Seven quantum particles joined as a network of 11 bonds: bounds from springs

Seven distinguishable particles of mass 1 move in the one-dimensional continuum at zero total momentum. They are bonded along 13, 14, 15, 16, 23, 24, 27, 34, 35, 45, 56, and H = Σpᵢ²/2mᵢ + Σ_bonds v(r), with ħ = 1. Bound the ground-state energy E for v = √r and v = r.

Bounds are rounded outwards (lower ones down, upper ones up), and the constants in their formulas in the safe direction. Percentages come from the printed numbers.

If the kinetic energy is at least Σap², with each p conjugate to its bond, then E is at least the sum of the lowest levels e(a) of ap² + v. The naive split divides each particle's 1/2m equally among its bonds. Any springs kr²/2 on the bonds give a split that wastes nothing: if their ground state has ⟨r²⟩ = (1/2)D on a bond, then a = kD²/2 and p = Σₗ⟨rₗ·r⟩pₗ/⟨r²⟩ (optimized Hall–Post). In the tables D, a and e are rounded down in turn, and sums count each bond of a row. For k = 1 the normal modes' z = ω² solve (z − 2)(z − 5)²(z³ − 10z² + 27z − 14) = 0, and are 0.677, 2, 3.64, 5, 5, 5.68, so Σω = ΣD ≈ 11.00.
bonds | naive a | D | a
13, 14, 35, 45 | 1/8 + 1/8 = 1/4 | 0.92563 | 0.42839
15 | 1/8 + 1/8 = 1/4 | 0.89442 | 0.39999
16, 56 | 1/8 + 1/4 = 3/8 | 1.06581 | 0.56797
23, 24 | 1/6 + 1/8 = 7/24 | 1.02689 | 0.52725
27 | 1/6 + 1/2 = 2/3 | 1.32406 | 0.87656
34 | 1/8 + 1/8 = 1/4 | 0.89442 | 0.39999

For v = √r, scaling gives e(a) ≥ 1.05961 a^(1/5). The best springs obey k ∝ 1/D^(3/4), solved by iteration (0.06 s) and rounded.
bond | naive e | e at k = 1 | tuned k | D | a | e
13 (×4) | 0.803 | 0.89436 | 0.97 | 0.94413 | 0.43232 | 0.89599
15 | 0.803 | 0.88217 | 1 | 0.91477 | 0.41840 | 0.89015
16 (×2) | 0.870 | 0.94626 | 0.84 | 1.14583 | 0.55142 | 0.94068
23 (×2) | 0.828 | 0.93228 | 0.87 | 1.09405 | 0.52067 | 0.92994
27 | 0.977 | 1.03205 | 0.65 | 1.62537 | 0.85859 | 1.02778
34 | 0.803 | 0.88217 | 1 | 0.91192 | 0.41579 | 0.88903
Summing over bonds gives E ≥ 9.191 (naive), 10.13091 (k = 1) and 10.13216 (tuned k). Parabolas α + 0.849 kr²/2 that touch v lie above it, so envelope theory gives Σα + (1/2)Σω ≤ 7.173 + 5.188 × √0.849, and E ≤ 11.954. A Gaussian with variances sD has ⟨H⟩ ≤ 1.2969/s + 9.1607 s^(1/4), so E ≤ 10.220 at s = 0.634. Write it as exp(−ρ²/4s). Any function of this hyperradius ρ sees at most −0.86460∇² + 6.0435 √ρ in 6 dimensions, the operator that reproduces those terms, so E ≤ 10.195.
Thus 10.13216 ≤ E ≤ 10.195. Relative to the best upper bound, the three splits fall short by 9.8%, 0.63% and 0.62%, and the envelope misses by 17%. Tuning the springs closes 2% of the gap left at k = 1.

For v = r, scaling gives e(a) ≥ 1.01879 a^(1/3). The best springs obey k ∝ 1/√D, solved by iteration (0.06 s) and rounded.
bond | naive e | e at k = 1 | tuned k | D | a | e
13 (×4) | 0.6417 | 0.768005 | 0.98 | 0.93742 | 0.43059 | 0.769318
15 | 0.6417 | 0.750644 | 1 | 0.90721 | 0.41151 | 0.757782
16 (×2) | 0.7346 | 0.843709 | 0.9 | 1.11355 | 0.55799 | 0.838738
23 (×2) | 0.6756 | 0.823044 | 0.92 | 1.06654 | 0.52325 | 0.820958
27 | 0.8899 | 0.975016 | 0.78 | 1.49056 | 0.86648 | 0.971264
34 | 0.6417 | 0.750644 | 1 | 0.90535 | 0.40982 | 0.756744
Summing over bonds gives E ≥ 7.5605 (naive), 8.881830 (k = 1) and 8.882454 (tuned k). Parabolas α + 1.7 kr²/2 that touch v lie above it, so envelope theory gives Σα + (1/2)Σω ≤ 3.4588 + 5.3084 × √1.7, and E ≤ 10.3802. A Gaussian with variances sD has ⟨H⟩ ≤ 1.3271/s + 8.9153 √s, so E ≤ 8.9295 at s = 0.446. Functions of its hyperradius see at most −0.88474∇² + 3.7939 ρ in 6 dimensions, so E ≤ 8.9148.
Thus 8.882454 ≤ E ≤ 8.9148. Relative to the best upper bound, the three splits fall short by 15%, 0.37% and 0.36%, and the envelope misses by 16%. Tuning the springs closes 2% of the gap left at k = 1.